Moments of a positive wave function for a linear rotor in an axial field

(a) A linear rotor has H = L² + V with V = −6 cos θ, in units of its rotational constant. E₀ is its lowest energy. Enclose E₀ by the method of Handy and Bessis, with no trial state.
(b) As in (a), with V = −6 cos θ − 4 cos²θ.

Bounds are rounded outwards (lower ones down, upper ones up). Gaps and percentages come from the rounded numbers as printed.

(a) The ground state has no node, so work among functions of θ alone. Here ∇²ψ = ψ″ + ψ′ cot θ, with weight sin θ. With c = cos θ ∈ [−1, 1], V = −6c.

The lowest eigenfunction ψ is positive, so μₙ = (cⁿ, ψ) are moments of a positive measure; set μ₀ = 1. Moving H onto the test function gives Eμₙ = (Hcⁿ, ψ), which fixes each next moment.

Eμ₀ = −6μ₁ gives μ₁ = −E/6. As 1 − c ≥ 0, μ₀ − μ₁ ≥ 0, that is E ≥ −6. As c + 1 ≥ 0, μ₀ + μ₁ ≥ 0, that is E ≤ 6.

Eμ₁ = 2μ₁ − 6μ₂ gives μ₂ = (E² − 2E)/36. As (c + 1)(1 − c) ≥ 0, μ₀ − μ₂ ≥ 0, that is −E² + 2E + 36 ≥ 0. Its real zeros are near −5.083 and 7.08. It is negative on [−6, −5.1], so E₀ > −5.1. By Cauchy–Schwarz, μ₀μ₂ − μ₁² ≥ 0, that is E ≤ 0.

Eμ₂ = −2μ₀ + 6μ₂ − 6μ₃ gives μ₃ = (−E³ + 8E² − 12E − 72)/216. By Cauchy–Schwarz with weight 1 − c, (μ₀ − μ₁)(μ₂ − μ₃) − (μ₁ − μ₂)² ≥ 0, that is −E³ − 7E² + 18E + 108 ≥ 0. Its real zeros are near −7.48, −3.5708 and 4.05. It is negative on [−5.1, −3.58], so E₀ > −3.58. By Cauchy–Schwarz with weight 1 + c, (μ₀ + μ₁)(μ₂ + μ₃) − (μ₁ + μ₂)² ≥ 0, that is −E³ + 11E² − 18E − 108 ≥ 0. Its real zero is near −2.2551. It is negative on [−2.25, 0], so E₀ < −2.25.

Eμ₃ = −6μ₁ + 12μ₃ − 6μ₄ gives μ₄ = (E⁴ − 20E³ + 108E² + 144E − 864)/1296. By Cauchy–Schwarz with weight 1 − c², (μ₀ − μ₂)(μ₂ − μ₄) − (μ₁ − μ₃)² ≥ 0, that is −E⁵ + 10E⁴ + 44E³ − 552E² − 432E + 4320 ≥ 0. Its real zeros are near −6.33, −3.1970 and 2.90. It is negative on [−3.58, −3.2], so E₀ > −3.2. By Cauchy–Schwarz with weight c², μ₂μ₄ − μ₃² ≥ 0, that is −E⁵ + 10E⁴ − 4E³ − 24E² − 864 ≥ 0. Its real zeros are near −2.9422, 3.96 and 9.15. It is negative on [−2.94, −2.25], so E₀ < −2.94.

Eμ₄ = −12μ₂ + 20μ₄ − 6μ₅ gives μ₅ = (−E⁵ + 40E⁴ − 508E³ + 1584E² + 4608E − 17280)/7776.

Eμ₅ = −20μ₃ + 30μ₅ − 6μ₆ gives μ₆ = (E⁶ − 70E⁵ + 1708E⁴ − 16104E³ + 37152E² + 164160E − 466560)/46656. As (c + 1)³(1 − c)³ ≥ 0, μ₀ − 3μ₂ + 3μ₄ − μ₆ ≥ 0, that is −E⁶ + 70E⁵ − 1600E⁴ + 13944E³ − 29376E² − 140832E + 419904 ≥ 0. Its real zeros are near −3.08506, 2.96, 7.13, 10.3, 18.0 and 34.6. It is negative on [−3.2, −3.086], so E₀ > −3.086. As (c + 1)²(1 − c)⁴ ≥ 0, μ₀ − 2μ₁ − μ₂ + 4μ₃ − μ₄ − 2μ₅ + μ₆ ≥ 0, that is E⁶ − 58E⁵ + 1192E⁴ − 10152E³ + 19872E² + 111456E − 243648 ≥ 0. Its real zeros are near −3.03100, 2.05, 7.51 and 25.2. It is negative on [−3.031, −2.94], so E₀ < −3.031.

So −3.086 ≤ E₀ ≤ −3.031, a gap of 1.9% of the zero-point energy (2.94). Numerically (uncertified) E₀ ≈ −3.0602. On the same scale the lower bounds −6.000, −5.100, −3.580, −3.200 and −3.086 miss it by 100%, 69%, 18%, 4.8% and 0.88%, and the upper bounds 6.000, 0.000, −2.250, −2.940 and −3.031 by 308%, 104%, 28%, 4.1% and 0.99%.

(b) With c = cos θ ∈ [−1, 1], V = −4c² − 6c.

The lowest eigenfunction ψ is positive, so μₙ = (cⁿ e^(2c), ψ) are moments of a positive measure; set μ₀ = 1. Moving H onto the test function gives Eμₙ = (H(cⁿ e^(2c)), ψ), which fixes each next moment.

Eμ₀ = −4μ₀ − 2μ₁ gives μ₁ = (−E − 4)/2. As 1 − c ≥ 0, μ₀ − μ₁ ≥ 0, that is E ≥ −6. As c + 1 ≥ 0, μ₀ + μ₁ ≥ 0, that is E ≤ −2.

Eμ₁ = −4μ₀ − 2μ₁ + 2μ₂ gives μ₂ = (−E² − 6E)/4. By Cauchy–Schwarz, μ₀μ₂ − μ₁² ≥ 0, that is −E² − 7E − 8 ≥ 0. Its real zeros are near −5.56155 and −1.44. It is negative on [−6, −5.562], so E₀ > −5.562. As (c + 1)(1 − c) ≥ 0, μ₀ − μ₂ ≥ 0, that is E² + 6E + 4 ≥ 0. Its real zeros are near −5.2361 and −0.764. It is negative on [−5.23, −2], so E₀ < −5.23.

Eμ₂ = −2μ₀ − 8μ₁ + 2μ₂ + 6μ₃ gives μ₃ = (−E³ − 4E² − 4E − 56)/24. By Cauchy–Schwarz with weight 1 − c, (μ₀ − μ₁)(μ₂ − μ₃) − (μ₁ − μ₂)² ≥ 0, that is −E⁴ − 10E³ − 22E² + 28E + 72 ≥ 0. Its real zeros are near −5.540165, −4.40, −1.75 and 1.69. It is negative on [−5.562, −5.5402], so E₀ > −5.5402. By Cauchy–Schwarz with weight 1 + c, (μ₀ + μ₁)(μ₂ + μ₃) − (μ₁ + μ₂)² ≥ 0, that is −E⁴ − 18E³ − 90E² − 124E − 40 ≥ 0. Its real zeros are near −10.5, −5.50795, −1.48 and −0.466. It is negative on [−5.507, −5.23], so E₀ < −5.507.

Eμ₃ = −6μ₁ − 12μ₂ + 8μ₃ + 10μ₄ gives μ₄ = (−E⁴ + 4E³ − 44E² − 528E + 160)/240. By Cauchy–Schwarz with weight c², μ₂μ₄ − μ₃² ≥ 0, that is −E⁶ − 17E⁵ − 30E⁴ + 828E³ + 3352E² − 2560E − 7840 ≥ 0. Its real zeros are near −5.537532, −1.40, 1.63 and 6.65. It is negative on [−5.5402, −5.5376], so E₀ > −5.5376. By Cauchy–Schwarz with weight 1 − c², (μ₀ − μ₂)(μ₂ − μ₄) − (μ₁ − μ₃)² ≥ 0, that is −E⁶ − 17E⁵ − 54E⁴ + 204E³ + 856E² − 112E − 1120 ≥ 0. Its real zeros are near −11.1, −5.531536, −3.50, −1.37, 1.12 and 3.39. It is negative on [−5.5315, −5.507], so E₀ < −5.5315.

Eμ₄ = −12μ₂ − 16μ₃ + 16μ₄ + 14μ₅ gives μ₅ = (−E⁵ + 20E⁴ − 268E³ − 1184E² + 3648E − 11520)/3360. As (1 − c)⁵ ≥ 0, μ₀ − 5μ₁ + 10μ₂ − 10μ₃ + 5μ₄ − μ₅ ≥ 0, that is E⁵ − 90E⁴ + 1948E³ − 4696E² − 77008E + 138080 ≥ 0. Its real zeros are near −5.537089, 1.73, 9.53, 25.9 and 58.4. It is negative on [−5.5376, −5.5371], so E₀ > −5.5371. As (c + 1)(1 − c)⁴ ≥ 0, μ₀ − 3μ₁ + 2μ₂ + 2μ₃ − 3μ₄ + μ₅ ≥ 0, that is −E⁵ + 62E⁴ − 716E³ − 2136E² + 19664E − 10400 ≥ 0. Its real zeros are near −5.533253, 0.571, 4.17, 17.4 and 45.4. It is negative on [−5.5332, −5.5315], so E₀ < −5.5332.

So −5.5371 ≤ E₀ ≤ −5.5332, a gap of 0.087% of the zero-point energy (4.46). Numerically (uncertified) E₀ ≈ −5.53612. On the same scale the lower bounds −6.0000, −5.5620, −5.5402, −5.5376 and −5.5371 miss it by 10%, 0.58%, 0.091%, 0.033% and 0.022%, and the upper bounds −2.0000, −5.2300, −5.5070, −5.5315 and −5.5332 by 79%, 6.9%, 0.65%, 0.10% and 0.065%.